Uncertainty principles compared for a quadratic-plus-sextic potential in three dimensions

(a) A particle in three dimensions has H = −∇² + V with V = 4r⁶ − r²/2 (ħ²/2m = 1). E₀ is its lowest energy with angular momentum ℓ = 1. Find which inequalities for the kinetic energy T bound E₀, and how well.
(b) As in (a), with ℓ = 2.
(c) As in (a), with ℓ = 3.

Bounds are rounded outwards (lower ones down, upper ones up). Gaps and percentages come from the rounded numbers as printed.

(a) Writing ψ = rYf(r), with Y a spherical harmonic, makes f a radial function in 5 dimensions, with ∇²f = f″ + 4f′/r and weight r⁴.

The radial field r^q has divergence (q + 4)r^(q − 1), so Cauchy–Schwarz gives 4T⟨r^(2q)⟩ ≥ (q + 4)²⟨r^(q − 1)⟩². The power means ⟨r^k⟩^(1/k) grow with k.

Hardy, q = −1. T ≥ (9/4)⟨1/r²⟩, so H ≥ U = 4r⁶ − r²/2 + 9/(4r²), and
  r²(U − 25/6) = 4r⁸ − r⁴/2 − 25r²/6 + 9/4 = 4(r⁴ − 1/2)² + (7/2)(r² − 25/42)² + 5/504 ≥ 0
gives E₀ ≥ 25/6 > 4.16.

Coulomb, q = 0. With s = 1/⟨1/r⟩, T ≥ 4/s². But ⟨r²⟩ ≥ s² points the wrong way for −r²/2, so the minimum of 4s⁶ − s²/2 + 4/s², about 6.636, is not shown to be a bound.

Heisenberg, q = 1. With s = √⟨r²⟩, T ≥ 25/(4s²), while ⟨r⁶⟩ ≥ s⁶ and ⟨r²⟩ = s². So ⟨H⟩ ≥ F = 4s⁶ − s²/2 + 25/(4s²), and
  s²(F − 75/8) = 4s⁸ − s⁴/2 − 75s²/8 + 25/4 = (s² − 7/8)²(4s⁴ + 7s² + 39/16) + (25/4)(s² − 67/80)² ≥ 0
gives E₀ ≥ 75/8 > 9.37.

Upper bound. The mean energy of any trial state is at least E₀. The state f = e^(−ar²/2) has ⟨rⁿ⁺²⟩/⟨rⁿ⟩ = (n + 5)/(2a), and kinetic energy 5a/2. So ⟨H⟩ = 5a/2 + 315/(2a³) − 5/(4a), which has a minimum near a = 3.67, and a = 4 gives E₀ ≤ 10 + 315/128 − 5/16 = 1555/128 < 12.15.

A more flexible state does better. Take f = (1 + 2r²)φ with φ = e^(−5r²/2), so that f′/φ = −10r³ − r. Averaging over the normalized φ², ⟨rⁿ⁺²⟩/⟨rⁿ⟩ = (n + 5)/10, so ⟨r²⟩ = 1/2, ⟨r⁴⟩ = 7/20, ⟨r⁶⟩ = 63/200, ⟨r⁸⟩ = 693/2000 and ⟨r¹⁰⟩ = 9009/20000. Then
  norm = ⟨4r⁴ + 4r² + 1⟩ = 7/5 + 2 + 1 = 22/5
  kinetic = ⟨100r⁶ + 20r⁴ + r²⟩ = 63/2 + 7 + 1/2 = 39
  potential = ⟨16r¹⁰ + 16r⁸ + 2r⁶ − 2r⁴ − r²/2⟩ = 9009/1250 + 693/125 + 63/100 − 7/10 − 1/4 = 15539/1250
and E₀ ≤ (39 + 15539/1250)/(22/5) = 64289/5500 < 11.69.

So 9.37 ≤ E₀ ≤ 11.69, a gap of 20% of the height above the bottom of the well (11.7). Numerically (uncertified) E₀ ≈ 11.612. On the same scale the lower bounds 4.16 and 9.37 miss it by 64% and 19%, and the upper bounds 12.15 and 11.69 by 4.6% and 0.67%.

(b) Writing ψ = r²Yf(r), with Y a spherical harmonic, makes f a radial function in 7 dimensions, with ∇²f = f″ + 6f′/r and weight r⁶.

The radial field r^q has divergence (q + 6)r^(q − 1), so Cauchy–Schwarz gives 4T⟨r^(2q)⟩ ≥ (q + 6)²⟨r^(q − 1)⟩².

Hardy, q = −1. T ≥ (25/4)⟨1/r²⟩, so H ≥ U = 4r⁶ − r²/2 + 25/(4r²), and
  r²(U − 75/8) = 4r⁸ − r⁴/2 − 75r²/8 + 25/4 = (r² − 7/8)²(4r⁴ + 7r² + 39/16) + (25/4)(r² − 67/80)² ≥ 0
gives E₀ ≥ 75/8 > 9.37.

Coulomb, q = 0. With s = 1/⟨1/r⟩, T ≥ 9/s². But ⟨r²⟩ ≥ s² points the wrong way for −r²/2, so the minimum of 4s⁶ − s²/2 + 9/s², about 12.43, is not shown to be a bound.

Heisenberg, q = 1. With s = √⟨r²⟩, T ≥ 49/(4s²), while ⟨r⁶⟩ ≥ s⁶ and ⟨r²⟩ = s². So ⟨H⟩ ≥ F = 4s⁶ − s²/2 + 49/(4s²), and
  s²(F − 47/3) = 4s⁸ − s⁴/2 − 47s²/3 + 49/4 = 4(s⁴ − 13/12)² + (49/6)(s² − 47/49)² + 37/882 ≥ 0
gives E₀ ≥ 47/3 > 15.66.

Upper bound. The state f = e^(−ar²/2) has ⟨rⁿ⁺²⟩/⟨rⁿ⟩ = (n + 7)/(2a), and kinetic energy 7a/2. So ⟨H⟩ = 7a/2 + 693/(2a³) − 7/(4a), which has a minimum near a = 4.12, and a = 4 gives E₀ ≤ 14 + 693/128 − 7/16 = 2429/128 < 18.98.

A more flexible state does better. Take f = (1 + 11r²/4)φ with φ = e^(−11r²/4), so that f′/φ = −121r³/8. Averaging over the normalized φ², ⟨rⁿ⁺²⟩/⟨rⁿ⟩ = (n + 7)/11, so ⟨r²⟩ = 7/11, ⟨r⁴⟩ = 63/121, ⟨r⁶⟩ = 63/121, ⟨r⁸⟩ = 819/1331 and ⟨r¹⁰⟩ = 12285/14641. Then
  norm = ⟨121r⁴/16 + 11r²/2 + 1⟩ = 63/16 + 7/2 + 1 = 135/16
  kinetic = ⟨14641r⁶/64⟩ = 7623/64
  potential = ⟨121r¹⁰/4 + 22r⁸ + 7r⁶/32 − 11r⁴/4 − r²/2⟩ = 12285/484 + 1638/121 + 441/3872 − 63/44 − 7/22 = 144361/3872
and E₀ ≤ (7623/64 + 144361/3872)/(135/16) < 18.54.

So 15.66 ≤ E₀ ≤ 18.54, a gap of 16% of the height above the bottom of the well (18.5). Numerically (uncertified) E₀ ≈ 18.441. On the same scale the lower bounds 9.37 and 15.66 miss it by 49% and 15%, and the upper bounds 18.98 and 18.54 by 2.9% and 0.54%.

(c) Writing ψ = r³Yf(r), with Y a spherical harmonic, makes f a radial function in 9 dimensions, with ∇²f = f″ + 8f′/r and weight r⁸.

The radial field r^q has divergence (q + 8)r^(q − 1), so Cauchy–Schwarz gives 4T⟨r^(2q)⟩ ≥ (q + 8)²⟨r^(q − 1)⟩².

Hardy, q = −1. T ≥ (49/4)⟨1/r²⟩, so H ≥ U = 4r⁶ − r²/2 + 49/(4r²), and
  r²(U − 47/3) = 4r⁸ − r⁴/2 − 47r²/3 + 49/4 = 4(r⁴ − 13/12)² + (49/6)(r² − 47/49)² + 37/882 ≥ 0
gives E₀ ≥ 47/3 > 15.66.

Coulomb, q = 0. With s = 1/⟨1/r⟩, T ≥ 16/s². But ⟨r²⟩ ≥ s² points the wrong way for −r²/2, so the minimum of 4s⁶ − s²/2 + 16/s², about 19.31, is not shown to be a bound.

Heisenberg, q = 1. With s = √⟨r²⟩, T ≥ 81/(4s²), while ⟨r⁶⟩ ≥ s⁶ and ⟨r²⟩ = s². So ⟨H⟩ ≥ F = 4s⁶ − s²/2 + 81/(4s²), and
  s²(F − 369/16) = 4s⁸ − s⁴/2 − 369s²/16 + 81/4 = (s² − 9/8)²(4s⁴ + 9s² + 135/16) + (25/4)(s² − 99/80)² ≥ 0
gives E₀ ≥ 369/16 > 23.06.

Upper bound. The state f = e^(−ar²/2) has ⟨rⁿ⁺²⟩/⟨rⁿ⟩ = (n + 9)/(2a), and kinetic energy 9a/2. So ⟨H⟩ = 9a/2 + 1287/(2a³) − 9/(4a), which has a minimum near a = 4.52, and a = 9/2 gives E₀ ≤ 81/4 + 572/81 − 1/2 = 8687/324 < 26.82.

A more flexible state does better. Take f = (1 + 4r²)φ with φ = e^(−3r²), so that f′/φ = 2r − 24r³. Averaging over the normalized φ², ⟨rⁿ⁺²⟩/⟨rⁿ⟩ = (n + 9)/12, so ⟨r²⟩ = 3/4, ⟨r⁴⟩ = 11/16, ⟨r⁶⟩ = 143/192, ⟨r⁸⟩ = 715/768 and ⟨r¹⁰⟩ = 12155/9216. Then
  norm = ⟨16r⁴ + 8r² + 1⟩ = 11 + 6 + 1 = 18
  kinetic = ⟨576r⁶ − 96r⁴ + 4r²⟩ = 429 − 66 + 3 = 366
  potential = ⟨64r¹⁰ + 32r⁸ − 4r⁶ − 4r⁴ − r²/2⟩ = 12155/144 + 715/24 − 143/48 − 11/4 − 3/8 = 7783/72
and E₀ ≤ (366 + 7783/72)/18 = 34135/1296 < 26.34.

So 23.06 ≤ E₀ ≤ 26.34, a gap of 12% of the height above the bottom of the well (26.3). Numerically (uncertified) E₀ ≈ 26.216. On the same scale the lower bounds 15.66 and 23.06 miss it by 40% and 12%, and the upper bounds 26.82 and 26.34 by 2.3% and 0.47%.